Temple's bound for Li₄H₄¹⁵⁺ as a square antiprism

Nuclei 1–4 (charge 1) are at height z = 0.72, 0.84 from the z axis, at azimuths 0°, 90°, 180° and 270°; nuclei 5–8 (charge 3) are at height z = −0.72, 0.84 from the z axis, at azimuths 45°, 135°, 225° and 315°. They are held fixed. An electron in ℝ³, at distances r₁, …, r₈ from them, has H = −½Δ − 1/r₁ − 1/r₂ − 1/r₃ − 1/r₄ − 3/r₅ − 3/r₆ − 3/r₇ − 3/r₈ in atomic units. We enclose its ground energy E from a trial function's mean ⟨H⟩ and variance σ².

Bounds are rounded outwards (lower ones down, upper ones up), and gaps come from the printed numbers. Each basis's ⟨H⟩ and Eckart's numerator are rounded up, and ρ and Eckart's denominator down.

The point group C₄v makes the sites within {1–4} and {5–8} equivalent. The distances, which the sums use unrounded, are
site | to 1 | to 2 | to 3 | to 4 | to 5 | to 6 | to 7 | to 8 | others' charge/distance, summed | ⟨H⟩ in its 1s orbital
1 | 0 | 1.19 | 1.68 | 1.19 | 1.58 | 2.12 | 2.12 | 1.58 | 8.92 | −8.47
5 | 1.58 | 1.58 | 2.12 | 2.12 | 0 | 1.19 | 1.68 | 1.19 | 9.05 | −13.5

The ground state has no node, so the group leaves it unchanged, and all trial functions below are invariant too. If ρ is at most the next level of that symmetry, then ⟨(H−E)(H−ρ)⟩ ≥ 0, so E ≥ ⟨H⟩ − σ²/(ρ − ⟨H⟩) once ⟨H⟩ < ρ. Birman–Schwinger with N Sturmian shells on each of the 8 sites and a bounded tail certifies these floors under the first three such levels:
N | lowest | second | third | time
2 | −27.0 | −18.1 | −17.9 | 40 ms
4 | −16.8 | −11.9 | −11.0 | 40 ms
6 | −15.4 | −10.9 | −9.77 | 90 ms
8 | −15.1 | −10.8 | −9.48 | 0.2 s
12 | −15.0 | −10.8 | −9.39 | 1.7 s
15 | −14.98 | −10.77 | −9.372 | 7.2 s
So take ρ = −10.8.

As a first trial function u, add up
e^(−0.6rᵢ²) + 10e^(−3rᵢ²) + 8e^(−20rᵢ²) for i = 5–8.
With T = −½Δ and V = T − H, normalized u has ⟨T⟩ = 2.77, ⟨V⟩ = 17.17, ‖Tu‖² = 38.2, 2⟨Tu,Vu⟩ = 162.7 and ⟨V²⟩ = 349.4. So ⟨H⟩ is in [−14.40, −14.39] and σ² = ‖Hu‖² − ⟨H⟩² ≈ 38.2 − 162.7 + 349.4 − 207.2, from unrounded integrals, is at most 17.7, which gives E ≥ −14.40 − 17.7/3.59 ≥ −19.4.

Now give each site Gaussians with exponents 0.15×2.5ʲ, j = 0–31 for s, 1–10 for p, 1–6 for d and 2–4 for f, and keep their combinations of that symmetry; the interval integrals take 30 s. Temple uses the Ritz vector, and Lehmann's bound is Temple's maximized over the basis, which grows in j or in angular momentum, whichever gives the smaller σ². The split is the percentage of σ² within 0.05 of a site, from 0.05 to 0.5, and beyond 0.5 (uncertified).
basis | size | ⟨H⟩ | σ² ≤ | split | Temple | Lehmann | its gap/(−E)
s, j≤3 | 8 | −14.09 | 19.1 | 34/50/16 | −19.9 | −18.7 | 31%
sp, j≤3 | 20 | −14.52 | 15.0 | 40/51/9 | −18.6 | −16.9 | 16%
sp, j≤6 | 38 | −14.91 | 12.7 | 86/12/2 | −18.1 | −16.5 | 11%
sp, j≤10 | 62 | −14.930 | 2.95 | 88/3/9 | −15.65 | −15.52 | 3.9%
sp, j≤15 | 72 | −14.930 | 0.615 | 44/11/45 | −15.08 | −15.07 | 0.94%
spd, j≤15 | 108 | −14.9570 | 0.287 | 94/1/5 | −15.027 | −15.019 | 0.41%
spd, j≤20 | 118 | −14.9570 | 0.0459 | 60/7/33 | −14.969 | −14.968 | 0.074%
spd, j≤25 | 128 | −14.95707 | 0.0211 | 14/14/72 | −14.9622 | −14.9618 | 0.032%
spdf, j≤25 | 152 | −14.95783 | 0.00456 | 62/10/28 | −14.9590 | −14.9589 | 0.0072%
spdf, j≤31 | 164 | −14.957838 | 0.00197 | 12/23/65 | −14.95832 | −14.95826 | 0.0028%
In the last row Temple's bound is 0.00197/4.16 ≈ 0.00047 under ⟨H⟩, and beats the Sturmian floor −14.98.

Raising the top exponent from 139698 to 1.4×10⁷ divides σ² by 6.3 and lifts Temple's bound by 0.058, while the unrounded ⟨H⟩ moves by 7×10⁻⁸. A missing cusp costs variance in proportion to (charge × ψ)² at the site. The best ψ has |ψ| = 0.028 at {1–4} and |ψ| = 1.2 at {5–8}, which, counting every site, predicts shares of <1% and 100%; within 0.05 of the sites, the row spd, j≤15 has <1% and 100%. In the row sp, j≤6, Lehmann's vector cuts Temple's error, measured from −14.957838, 2.0-fold although only 70% of it is the wanted state; 25% is the last row's second Ritz state, at −10.8.

Leaving out some of the 164 functions moves the two unrounded bounds as follows:
left out | ⟨H⟩ rises by | Lehmann falls by
j>10 | 6.8×10⁻⁵ | 0.25
exponents up to 0.375 | 3.8×10⁻⁶ | 1.5×10⁻⁵
p | 0.025 | 0.092
d | 0.016 | 0.027
f | 0.00077 | 0.0029
those on {1–4} | 0.00013 | 0.00048
those on {5–8} | 0.98 | 1.5

The second level's floor from N = 2, −18.1, is under E itself and can't serve as ρ. With ρ = −11.9 from N = 4, Temple's last gap would be 0.00064 in place of 0.00047. Ignoring symmetry, ρ couldn't exceed the first excited level, about −13.43 (uncertified), which would widen the gap at least 2.7-fold. Lehmann's method with two levels under ρ = −9.38 gives E ≥ −14.95815. Its floor for the second level of this symmetry, with the second Ritz value, puts that level in [−10.7633, −10.7571], which is [4.1945, 4.2011] above E. By Eckart's inequality, at most (⟨H⟩ − E)/(ρ − E) ≤ 0.00032/4.15 ≤ 7.8×10⁻⁵ of the last Ritz vector's squared norm lies outside the true state. Altogether −14.95815 ≤ E ≤ −14.957838.